One electron on the bare nuclei of C₂H₈Si₂ (SMILES [SiH3]/C=C\[SiH3])

The 12 nuclei of C₂H₈Si₂ are fixed by this idealized Z-matrix, in bohr and degrees:
Si1
C2 Si1 3.45
C3 C2 2.55 Si1 130
Si4 C3 3.45 C2 130 Si1 0
H5 Si1 2.8 C2 109 C3 −170
H6 Si1 2.8 C2 110 C3 70
H7 Si1 2.8 C2 110 C3 −50
H8 C2 2.05 Si1 111 H5 10
H9 C3 2.05 C2 118 Si1 180
H10 Si4 2.8 C3 110 C2 70
H11 Si4 2.8 C3 110 C2 −50
H12 Si4 2.8 C3 109 C2 −170
One nonrelativistic electron in ℝ³ has H = −½Δ − Σ Zᵢ/rᵢ in atomic units. We enclose the deepest levels of this ion, C₂H₈Si₂⁴⁷⁺.

Bounds are rounded outwards (lower ones down, upper ones up). Percentages come from the printed numbers.

Near a nucleus Z, the other 11 attract by Φ + U₁ + U₂ + …, where the multipole Uₗ has the angular mean square (Mₗrˡ)²/(2l+1), so M₁ is the field. Its 1s level should be near e = −Z²/2 − Φ. Distances are shown rounded, but all sums use them unrounded.
Si1: Φ = 6/3.45 + 6/5.45 + 14/6.99 + 3×1/2.8 + 1/4.60 + 1/7.26 + 1/7.46 + 1/6.87 + 1/9.63 ≈ 6.654, so e ≈ −104.654. The fields, 0.50 from C2, 0.29 from Si4, 0.20 from C3, 0.13 from H5 and 7 more, combine to M₁ = 0.892; M₂ = 0.158 and M₃ = 0.073.
Si4: Φ = 14/6.99 + 6/5.45 + 6/3.45 + 1/9.63 + 1/7.46 + 1/6.87 + 1/7.27 + 1/4.63 + 3×1/2.8 ≈ 6.653, so e ≈ −104.653. The fields, 0.50 from C3, 0.29 from Si1, 0.20 from C2, 0.13 from H10 and 7 more, combine to M₁ = 0.892; M₂ = 0.158 and M₃ = 0.073.

Cutting space into disjoint balls and their exterior, with Neumann conditions, lowers every level. For a nucleus alone in a ball of radius d, the slopes of hydrogen's regular s and p solutions at Zd give floors, in units of Z²: Si (d = 1) has its first two levels above −0.501×196 and −0.127×196; C (d = 0.7) has no level under −0.522×36; H (d = 0.6) has no level under −2.557. In Si1's ball the others attract by at most Σ Z/(distance − 1) ≈ 6/2.45 + 6/4.45 + 14/5.99 + 3×1/1.8 + 1/3.60 + 1/6.26 + 1/6.46 + 1/5.87 + 1/8.63, which rounds up to 8.7. The exterior's potential is harmonic, so it is lowest on some ball's surface. For each ball, here are that attraction, the floors under its first two levels, and the floor under the potential on its surface.
ball | others | first | second | surface
Si1, Si4 | 8.7 | −106.9 | −33.6 | −22.7
C2, C3 | 13.5 | −32.3 | – | −22.1
H8 (the worst H) | 12.8 | −15.4 | – | −14.5
So at most 2 levels lie under ρ = −33.6, set by Si1's second level, and the ground energy is at least −106.9, against −1152 for the united atom. The balls tried give no ρ a full hartree above the 1s levels of C, so those aren't enclosed.

With that count, Temple's lower bound lies about σ²/(−33.6 − e) under the energy of a trial function with variance σ². A plain 1s has σ² ≈ M₁²/Z² + 9M₂²/2Z⁴ + 45M₃²/Z⁶. The factor 1 + Σ Uₗ(1/(lZ²) + r/((l+1)Z)), over l ≤ L, cancels those multipoles and gains about 9M₁²/4Z⁴ + 15M₂²/2Z⁶ + 525M₃²/8Z⁸.
Si1: σ² ≈ 0.892²/196 + 0.158²/8537 + 0.073²/167323 ≈ 0.0041, and with every remainder bounded it is at most 0.0041, costing 0.0041/71.1 = 5.8×10⁻⁵. Polarizing gains 4.7×10⁻⁵ + 2.5×10⁻⁸ + 2.4×10⁻¹⁰, and leaves σ² ≤ 3.3×10⁻⁶, 5.0×10⁻⁸, 1.6×10⁻⁸ for L = 1, 2, 3.
Si4: σ² ≈ 0.892²/196 + 0.158²/8537 + 0.073²/167323 ≈ 0.0041, and with every remainder bounded it is at most 0.0041, costing 0.0041/71.1 = 5.8×10⁻⁵. Polarizing gains 4.7×10⁻⁵ + 2.5×10⁻⁸ + 2.4×10⁻¹⁰, and leaves σ² ≤ 3.3×10⁻⁶, 5.0×10⁻⁸, 1.6×10⁻⁸ for L = 1, 2, 3.

Lehmann's method treats the 2 functions together: if (H−λ)(H−ρ) is negative on the span of m of them, m levels lie between λ and ρ. Terms between sites are bounded by Cauchy–Schwarz. This and Ritz's upper bounds take 0.2 s of interval arithmetic. The table has each level's enclosure without polarization, its widths before rounding as L grows, and the best enclosure.
level | near | L=0 | widths at L=1, 2, 3 | best | width/Φ
1 | Si1 | [−104.654269, −104.654211] | 5×10⁻⁸, 7×10⁻¹⁰, 2×10⁻¹⁰ | [−104.654258209, −104.654258208] | 2×10⁻⁸%
2 | Si4 | [−104.652827, −104.652768] | 5×10⁻⁸, 7×10⁻¹⁰, 2×10⁻¹⁰ | [−104.652815568, −104.652815567] | 2×10⁻⁸%

Only the rounding of the Z-matrix makes Φ differ within {Si1, Si4}, which symmetry would make equivalent. To more digits Si1's e is in [−104.6542116, −104.6542115], so level 1 lies between 4.66×10⁻⁵ and 4.68×10⁻⁵ below it. The balls' −106.9 was 2.1% too low.